Diffusion coefficient of a lattice gas whose particles have two internal states

Each site of an infinite chain is empty (0) or holds one particle, in state X or Y. Strings of adjacent sites change at these rates, which add where two rules make the same change:
X0 ⇌ 0X: 1 both ways
X0 ⇌ Y0: 2 forward, 1 back
0X ⇌ 0Y: 2 forward, 1 back
In equilibrium the sites are independent, and 0, X, Y have probabilities 1/4, 1/4, 1/2. Particles are conserved, so there is no gap: if nothing else is conserved, hydrodynamics predicts that a wave of small wave number k relaxes at the rate Dk². Bound the Green–Kubo coefficient D.

Bounds are rounded outwards (lower ones down, upper ones up). Percentages come from the printed bounds, and the one after “at least” is rounded down.

The density is 3/4, and the particle number's variance per site is χ = 3/16. By the Varadhan–Spohn formula, Dχ is the infimum of ΣPc(d + δG)². The sum is over the forward moves, of probability P, rate c and particle displacement d, and δG is the change in any weighted count G of local patterns. G = 0 gives Dχ ≤ (1/16) = 1/16, so D ≤ 1/3.

Upper bounds. Let N count a pattern, with * for any site. Scaling one count optimally removes b²/A, where b = ΣPc·d·δG and A = ΣPc·δG². For G = N(XY) − N(YX), the flux Pc splits by (d, δG), apart from (0, 0), as (0, −1): 3/32, (0, 1): 3/32, (1, 0): 1/64, (1, 1): 1/32, (1, 2): 1/64. The distinct gains from a pattern of up to 3 sites that contains no 0, alone or less its mirror image:
G | b | A | D ≤
N(XY) | 1/32 | 1/8 | 0.2917
N(XXY) | 1/128 | 1/32 | 0.3230
N(XYY) | 1/64 | 1/16 | 0.3125
N(XY) − N(YX) | 1/16 | 9/32 | 0.2593
N(XXY) − N(YXX) | 1/64 | 33/512 | 0.3132
N(XYY) − N(YYX) | 1/32 | 17/128 | 0.2942
Together, N(XY) − N(YX) and N(X*Y) − N(Y*X) have A = [[9,−1], [−1,5]]/32 and b = (1/16, 0). The weights −A⁻¹b = (−5/22, −1/22) remove b·A⁻¹b, and give D ≤ 0.2576.

Lower bounds. Take other reversible rates a, of either sign, on the same moves, such that forward minus backward rates in a window equal h(window less its last site) − h(window less its first). Then ΣPa·δG = 0 for every G, and Cauchy–Schwarz gives Dχ ≥ (ΣPad)²/Σ(Pa²/c).
With each rule padded to 2 sites, take a = 3 for X0→0X (c = 1), −2 for X0→Y0 (c = 2), 2 for 0X→0Y (c = 2). Here c counts only the rules as padded. Then h = [X] + [Y], where brackets test a pattern. So Dχ ≥ (3/16)²/(13/16), and D ≥ 3/13.
With each rule padded to 4 sites, take a = 21 for 0X00→00X0 (c = 1), 18 for 0X0X→00XX (c = 1), 18 for 0X0Y→00XY (c = 1), 18 for XX00→X0X0 (c = 1), 15 for XX0X→X0XX (c = 1), 15 for XX0Y→X0XY (c = 1), 18 for YX00→Y0X0 (c = 1), 15 for YX0X→Y0XX (c = 1), 15 for YX0Y→Y0XY (c = 1), −2 for 0X00→0Y00 (c = 2), −12 for XX00→XY00 (c = 2), −10 for XX0X→XY0X (c = 2), −10 for XX0Y→XY0Y (c = 2), −12 for YX00→YY00 (c = 2), −10 for YX0X→YY0X (c = 2), −10 for YX0Y→YY0Y (c = 2), 2 for 00X0→00Y0 (c = 2), 12 for 00XX→00YX (c = 2), 12 for 00XY→00YY (c = 2), 10 for X0XX→X0YX (c = 2), 10 for X0XY→X0YY (c = 2), 10 for Y0XX→Y0YX (c = 2), 10 for Y0XY→Y0YY (c = 2), and otherwise 0. Here c counts only the rules as padded. Then h = 19[*X*] − 13[*XX] − 13[*XY] + [*Y*] + 5[*YX] + 5[*YY] + [X*X] + [X*Y] − 13[XX*] + 12[XXX] + 12[XXY] + 5[XY*] − 6[XYX] − 6[XYY] + [Y*X] + [Y*Y] − 13[YX*] + 12[YXX] + 12[YXY] + 5[YY*] − 6[YYX] − 6[YYY]. So Dχ ≥ (33/32)²/(2873/128), and D ≥ 0.2526.

Optimizing over all patterns, or all such rates, within a window:
sites | independent choices of a | D ≥ | D ≤ | seconds
2 | 1 | 0.2307 | 0.2593 | <0.01
3 | 1 | 0.2307 | 0.2572 | <0.01
4 | 4 | 0.2527 | 0.2563 | 0.1
5 | 8 | 0.2527 | 0.2559 | 0.3
6 | 29 | 0.2541 | – | 0.5

So 0.2541 ≤ D ≤ 0.2559, a width of 0.70% of the upper bound. The uncorrelated estimate G = 0 is too high by at least 30%. With the same rates at other densities (a on 5 sites, G on 4):
density | bound from G = 0 | D ≥ | D ≤
1/4 | 0.3334 | 0.3037 | 0.3058
1/2 | 0.3334 | 0.2770 | 0.2802
9/10 | 0.3334 | 0.2393 | 0.2424
27/28 | 0.3334 | 0.2337 | 0.2364